The best order of 7 unequal ions on a ring

7 classical particles move on a circle of radius 1: 4 of kind A (charge q = 1), 2 of kind B (charge q = 4) and 1 of kind C (charge q = 6). A pair at chord distance r adds qq′/r. Find the order in the ground state, and enclose its energy E₀.

Bounds, including the cost of other orders, are rounded outwards (lower ones down, upper ones up), and the closest rival's energy down and its slack up. Percentages come from the printed bounds.

Clusters first. Each pair is best off diametrically opposite, which gives AA 6 × 0.5, AB 8 × 2, AC 4 × 3, BB 1 × 8, BC 2 × 12. So E₀ ≥ 63. The sum of a triple's three such pair energies has the minimum (certified as below) AAA 1.732 (×4), AAB 5.032 (×12), AAC 7.158 (×6), ABB 13.321 (×4), ABC 18.665 (×8), BBC 36.823 (×1). Each pair lies in 5 triples, and dividing the total by 5 gives E₀ ≥ 69.93. The 35 clusters of 4, divided by 10, give 75.51. The 21 clusters of 5, divided by 10, give 80.38.

In a fixed cyclic order a pair's angle θ stays between 0 and 2π, and with r = 2 sin(θ/2) its energy has a second derivative of at least (1/8)qq′. Under shifts δ with Σqδ = 0, the pairs' Taylor terms ½ × (1/8)qq′(δ − δ′)² add up to (9/8)Σqδ², as Σq = 18. So trial angles with net torques G (per radian) bound their whole order by E ≥ E_trial − Σ (2/9)G²/q. Take AABABAC at 0, 30.8, 81.1, 132.6, 184.2, 237.1, 299.7 degrees. For each later particle, a row gives the distance, the pair energy and the torque on that particle, each calculated from the angles.
A₁ | 0.531, 1.88284, 3.418 | 1.3, 3.0764, 1.798 | 1.831, 0.54605, 0.12 | 1.999, 2.00134, −0.037 | 1.757, 0.56922, −0.155 | 1.005, 5.97294, −5.142
A₂ | 0.85, 4.706, 5.012 | 1.552, 0.64429, 0.262 | 1.946, 2.05512, 0.243 | 1.948, 0.51346, −0.06 | 1.428, 4.20249, −2.061
B₃ | 0.869, 4.60357, 4.772 | 1.566, 10.21514, 4.055 | 1.956, 2.04468, 0.217 | 1.888, 12.71455, −2.226
A₄ | 0.87, 4.59526, 4.753 | 1.581, 0.63236, 0.245 | 1.987, 3.01911, 0.171
B₅ | 0.891, 4.49018, 4.513 | 1.691, 14.18896, 4.476
A₆ | 1.039, 5.77457, 4.749
particle | G | slack
A₁ | −0.002 | 8.9×10⁻⁷
A₂ | 0.022 | 0.00011
B₃ | −0.008 | 3.6×10⁻⁶
A₄ | −0.015 | 5.0×10⁻⁵
B₅ | 0.025 | 3.5×10⁻⁵
A₆ | 0.011 | 2.7×10⁻⁵
C₇ | −0.033 | 4.0×10⁻⁵
The rows' pair energies sum to 14.04879 + 12.12136 + 29.57794 + 8.24673 + 18.67914 + 5.77457. The minimum for AABABAC is therefore in [88.44826, 88.44854].

trial for AABABAC | lower | upper | gap/E₀
equal spacing | 80.0 | 89.9 | 11%
equilibrium rounded to 5° | 87.95 | 88.51 | 0.63%
equilibrium rounded to 1° | 88.427 | 88.451 | 0.027%
equilibrium rounded to 0.1° | 88.44826 | 88.44854 | 0.00032%
Measured from the final upper bound, the cluster bounds leave 29%, 21%, 15% and 9.1%.

The closest rival, AABACAB, taken at 0, 30, 79.8, 132.5, 195, 257.5, 310.2, has the torques −0.016, 0.016, −0.017, −0.006, 0, 0.006, 0.017, so it can't go below its energy less its slack, 88.5033 − 0.0002 = 88.5031. Certifying all 9 orders (up to rotation and reflection) at their equilibria, in interval arithmetic, took 0.02 s.
rank | order | spacings, each to the nearest degree | E, at least
1 | AABABAC | 31, 50, 51, 52, 53, 63, 60 | 88.44850
2 | AABACAB | 30, 50, 53, 63, 63, 53, 50 | 88.5033
3 | AABBAAC | 31, 51, 77, 51, 31, 60, 60 | 88.572
4 | AAABBAC | 30, 29, 49, 77, 53, 63, 59 | 88.679
5 | AABAABC | 31, 50, 50, 30, 50, 89, 60 | 88.738
6 | AAABABC | 30, 29, 49, 51, 52, 89, 59 | 88.790
7 | AAABACB | 29, 29, 49, 53, 63, 89, 49 | 88.864
8 | AAAABBC | 29, 28, 28, 49, 77, 90, 59 | 89.087
9 | AAAABCB | 28, 28, 28, 49, 89, 89, 49 | 89.265
The first equilibrium's energy is at most 88.44851. So 88.44850 ≤ E₀ ≤ 88.44851, and the ground state is AABABAC. Any inequivalent order costs at least 0.054 more, about 0.061% of E₀.